Magnetization steps of spins 3/2 on a tetrahedron with a dangling site on each vertex

All 8 sites have spin s = 3/2. H = Σ J Sᵢ·Sⱼ over 10 bonds:
J = 1 on 1–2, 1–3, 1–4, 1–5, 2–3, 2–4, 2–6, 3–4, 3–7, 4–8
Bound the lowest energy E(S) of each total spin. With M the total Sᶻ, which M are provably the ground state's in H − hM?

Bounds on E(S) are rounded outwards (lower ones down, upper ones up), and the largest ε is rounded up. Gaps, steps and percentages come from the printed numbers.

The polarized state has E(12) = 10×2.25 = 22.5. A magnon Σ uᵢS⁻ᵢ lowers this by ε if εuᵢ = Σⱼ J sⱼ(uᵢ − uⱼ). Here Σⱼ J sⱼ is 6 on {1,2,3,4} and 1.5 on {5,6,7,8}, which leads to ε(ε − 3)(ε² − 9ε + 9)³ = 0. The largest ε is the top root of ε² − 9ε + 9, just under 7.8542 (3-fold). With each spin split into 2s spins 1/2, magnons are bosons whose hard cores and SᶻSᶻ repulsion (J > 0) only raise the energy, so E(12 − k) ≥ 22.5 − 7.8542k, and ε is the saturation field.

For S = 8, split H − 4M into solvable pieces, whose minima add up to a lower bound. S(A) sums the spins on the sites A, and a ⊗ b → c gives the sizes of two spins and of their sum. M′ is a piece's own M:
  S₁·S₅ − 2M′ is least at 3/2 ⊗ 3/2 → 1: −2.75 − 2×1 = −4.75; likewise S₂·S₆, S₃·S₇ and S₄·S₈
  0.5 S(1,2,3,4)² − 2M′ is least at spin 1: 0.5×2 − 2×1 = −1
The pieces' fields total 2×2 = 4 on 1, 2, 3, 4; 2 on 5, 6, 7, 8. The field missing on single spins costs at most 4×2×(3/2) = 12. Subtract the squares' s(s+1) terms, 7.5. The sum is −4×4.75 − 1 − 12 − 7.5 = −39.5, so at M = S, E(S) ≥ −39.5 + 4S.

A moment bound minimizes ⟨H⟩ requiring only ⟨O†O⟩ ≥ 0 for spin polynomials O of a given degree (at degree 3, scalars and vectors on connected sites), and that S² acts as S(S+1) in the moments used. From degree 2 it also uses two facts about a sector's lowest state: ⟨[H, Sᵢ·Sⱼ×Sₖ]⟩ = 0, and ⟨[O, [H, O]]⟩ ≥ 0 for O = Σ c Sᵢ·Sⱼ. At S = 8 the sizes are 4 (<0.1 s), 36 (<0.1 s) and 94 (<0.1 s) moments. Certified bounds on E(S), with the pieces retuned for each S:
S | multiplets | magnons ≥ | pieces ≥ | degree 1 ≥ | degree 2 ≥ | degree 3 ≥ | trial ≤
11 | 7 | 14.645 | 13.500 | 4.660 | 14.550 | 14.642 | 14.646
10 | 28 | 6.791 | 5.500 | −1.188 | 7.556 | 7.658 | 7.674
9 | 84 | −1.063 | −1.500 | −6.139 | 1.501 | 1.580 | 1.724
8 | 202 | −8.917 | −7.500 | −10.241 | −3.639 | −3.517 | −3.389
7 | 406 | −16.771 | −11.500 | −13.562 | −7.899 | −7.718 | −7.469
6 | 700 | −24.626 | −14.500 | −16.189 | −11.328 | −11.084 | −10.819
5 | 1044 | −32.480 | −16.500 | −18.226 | −13.989 | −13.703 | −13.314
4 | 1351 | −40.334 | −18.500 | −19.775 | −15.968 | −15.687 | −15.374
3 | 1505 | −48.188 | −19.500 | −20.922 | −17.395 | −17.149 | −16.690
2 | 1400 | −56.042 | −20.500 | −21.731 | −18.392 | −18.185 | −17.821
1 | 1000 | −63.897 | −21.500 | −22.248 | −19.026 | −18.847 | −18.417
0 | 364 | −71.751 | −22.500 | −22.501 | −19.324 | −19.130 | −19.096

Relative to the spectrum's width, about 22.5 + 19.096 = 41.596, the worst gaps to the trial energies are 127% for magnons (at S = 0), 9.9% for pieces (at S = 8), 24% for degree 1 (at S = 11), 1.7% for degree 2 (at S = 3) and 1.1% for degree 3 (at S = 3).

M = S is lowest wherever its trial energy − hS is below the lower bound − hS′ of every other spin S′. That proves these steps below saturation:
  M = 0 between h = 0 and −18.847 + 19.096 = 0.249
  M = 6 between h = −10.819 + 13.703 = 2.884 and −7.718 + 10.819 = 3.101
  M = 7 between h = −7.469 + 11.084 = 3.615 and −3.517 + 7.469 = 3.952
  M = 8 between h = −3.389 + 7.718 = 4.329 and 1.58 + 3.389 = 4.969
  M = 9 between h = 1.724 + 3.517 = 5.241 and 7.658 − 1.724 = 5.934
  M = 10 between h = 7.674 − 1.58 = 6.094 and 14.645 − 7.674 = 6.971
  M = 11 between h = 14.646 − 7.658 = 6.988 and 22.5 − 14.646 = 7.854
The widest of these, at 5/6 of the full M, spans 11% of the saturation field. The table leaves M = 1, 2, 3, 4 and 5 undecided.